Bounds on Li₂He⁶⁺ (line, R = 0.6 bohr) carried over from other molecules

Two electrons move in the continuum around fixed nuclei: Li(1), He and Li(2) lie on a line in that order, with spacing R, where R = 0.6. In atomic units Ĥ = h₁ + h₂ + 1/r₁₂, with h = −∇²/2 − 3/r_Li(1) − 2/r_He − 3/r_Li(2). Energies omit the nuclear repulsion, 2·6/0.6 + 9/1.2 = 27.5. The point group is D∞h, of whose rotations about the z axis only multiples of 45° are used to sort the states. How well do certified results for other charges and sizes bound the energy E of its lowest singlet and triplet, with no new integral?

Bounds are rounded outwards (lower ones down, upper ones up), with L/κ and its weighted sum rounded down. Percentages come from the printed numbers.

Let another molecule have the certified lower bound L, and fit on some of these centres when enlarged κ times. Scaling gives κT − ΣZ/r + 1/r₁₂ ≥ L/κ with its charges Z, where T is the kinetic energy. Averaging over equivalent placings shares those charges out. From a library of solved molecules of comparable charge and size, a linear program picks some, with weights w that use no more repulsion than Ĥ has (Σw ≤ 1), and leave a share t = 1 − Σwκ ≥ 0 of T. If charges totalling z are still missing, they and tT are bounded like a hydrogenic atom, which costs z²/t for singlets and 5z²/(8t) for triplets. Then E is at least Σ wL/κ less that cost. Each row names a molecule, its charges and the centres that it is put on, and κ is the first two centres' distance here over that in the molecule (rounded up if irrational).

singlets of diatomics | L | κ | Z at Li(1) | Z at He | L/κ | w
LiHe³⁺ (3, 2) on He, Li(1) | −11.675 | 0.6/1 = 0.6 | 1 | 3 | −19.459 | 5/9
CBe⁸⁺ (6, 4) on He, Li(1) | −54.199 | 0.6/0.4 = 1.5 | 2 | 6 | −36.133 | 1/18
C₂¹⁰⁺ (6, 6) on Li(1), Li(2) | −50.861 | 1.2/0.8 = 1.5 | 6 | 0 | −33.908 | 7/18
weighted sum |  | 1 | 3 | 2 | −26.0044 | 1

No charge is missing, so E ≥ −26.0044.

singlets of up to three centres | L | κ | Z at Li(1) | Z at He | L/κ | w
He₂H³⁺ (2, 1, 2) on Li(1), He, Li(2) | −8.961 | 0.6/0.8 = 0.75 | 2 | 1 | −11.948 | 0.4
Li₂H⁵⁺ (3, 1, 3) on Li(1), He, Li(2) | −17.496 | 0.6/0.6 = 1 | 3 | 1 | −17.496 | 0.1
Li₃⁷⁺ (3, 3, 3) on Li(1), He, Li(2) | −30.263 | 0.6/0.5 = 1.2 | 3 | 3 | −25.220 | 0.1
Be₂Li⁹⁺ (4, 3, 4) on Li(1), He, Li(2) | −39.295 | 0.6/0.5 = 1.2 | 4 | 3 | −32.746 | 0.4
weighted sum |  | 1 | 3 | 2 | −22.1492 | 1

No charge is missing, so E ≥ −22.1492. From above, the library's best singlet trial function for this shape, that of Be₂Li⁹⁺ (4, 3, 4) on Li(1), He, Li(2), with κ = 1.2, has T ≤ 15.774, 1/r₁₂ ≤ 2.050 and Σ1/r ≥ 4.753 at Li(1)/Li(2) and 6.363 at He, so E ≤ 15.774/1.2² + (2.050 − 6·4.753 − 2·6.363)/1.2 ≤ −21.707.

triplets of diatomics | L | κ | Z at Li(1) | Z at He | L/κ | w
LiHe³⁺ (3, 2) on He, Li(1) | −9.863 | 0.6/1 = 0.6 | 1 | 3 | −16.439 | 5/9
CBe⁸⁺ (6, 4) on He, Li(1) | −43.030 | 0.6/0.4 = 1.5 | 2 | 6 | −28.687 | 1/18
C₂¹⁰⁺ (6, 6) on Li(1), Li(2) | −49.728 | 1.2/0.8 = 1.5 | 6 | 0 | −33.152 | 7/18
weighted sum |  | 1 | 3 | 2 | −23.6190 | 1

No charge is missing, so E ≥ −23.6190.

triplets of up to three centres | L | κ | Z at Li(1) | Z at He | L/κ | w
He₃⁴⁺ (2, 2, 2) on Li(1), He, Li(2) | −11.138 | 0.6/0.8 = 0.75 | 2 | 2 | −14.851 | 1/3
Li₂H⁵⁺ (3, 1, 3) on Li(1), He, Li(2) | −16.323 | 0.6/0.6 = 1 | 3 | 1 | −16.323 | 0.25
BeLiHe⁷⁺ (4, 2, 3) on Li(1), He, Li(2) | −26.532 | 0.6/0.5 = 1.2 | 3.5 | 2 | −22.110 | 1/6
Be₂Li⁹⁺ (4, 3, 4) on Li(1), He, Li(2) | −36.181 | 0.6/0.5 = 1.2 | 4 | 3 | −30.151 | 0.25
weighted sum |  | 1 | 3 | 2 | −20.2539 | 1

No charge is missing, so E ≥ −20.2539. From above, the library's best triplet trial function for this shape, that of Be₂Li⁹⁺ (4, 3, 4) on Li(1), He, Li(2), with κ = 1.2, has T ≤ 19.742, 1/r₁₂ ≤ 1.294 and Σ1/r ≥ 5.216 at Li(1)/Li(2) and 5.160 at He, so E ≤ 19.742/1.2² + (1.294 − 6·5.216 − 2·5.160)/1.2 ≤ −19.891.

Solving this system directly shows the losses. In brackets is each bound's distance from the direct upper bound, relative to the ionization energy (the ion's ground energy, from a separate trial function, less this level's upper bound: −11.772 + 21.889 = 10.117 for ¹Σg⁺, −11.772 + 20.055 = 8.283 for ³Σu⁺):

spin | direct enclosure | direct, without electron repulsion | carried lower bounds | carried upper bound
singlet | [−21.88954331, −21.88953520] | −23.546 (16%) | −26.0044 (41%), −22.1492 (2.6%) | −21.707 (1.8%)
triplet | [−20.05508504, −20.05507890] | −21.086 (12%) | −23.6190 (43%), −20.2539 (2.4%) | −19.891 (2.0%)

The carried bounds alone put the triplet at least 1.4531 above the singlet.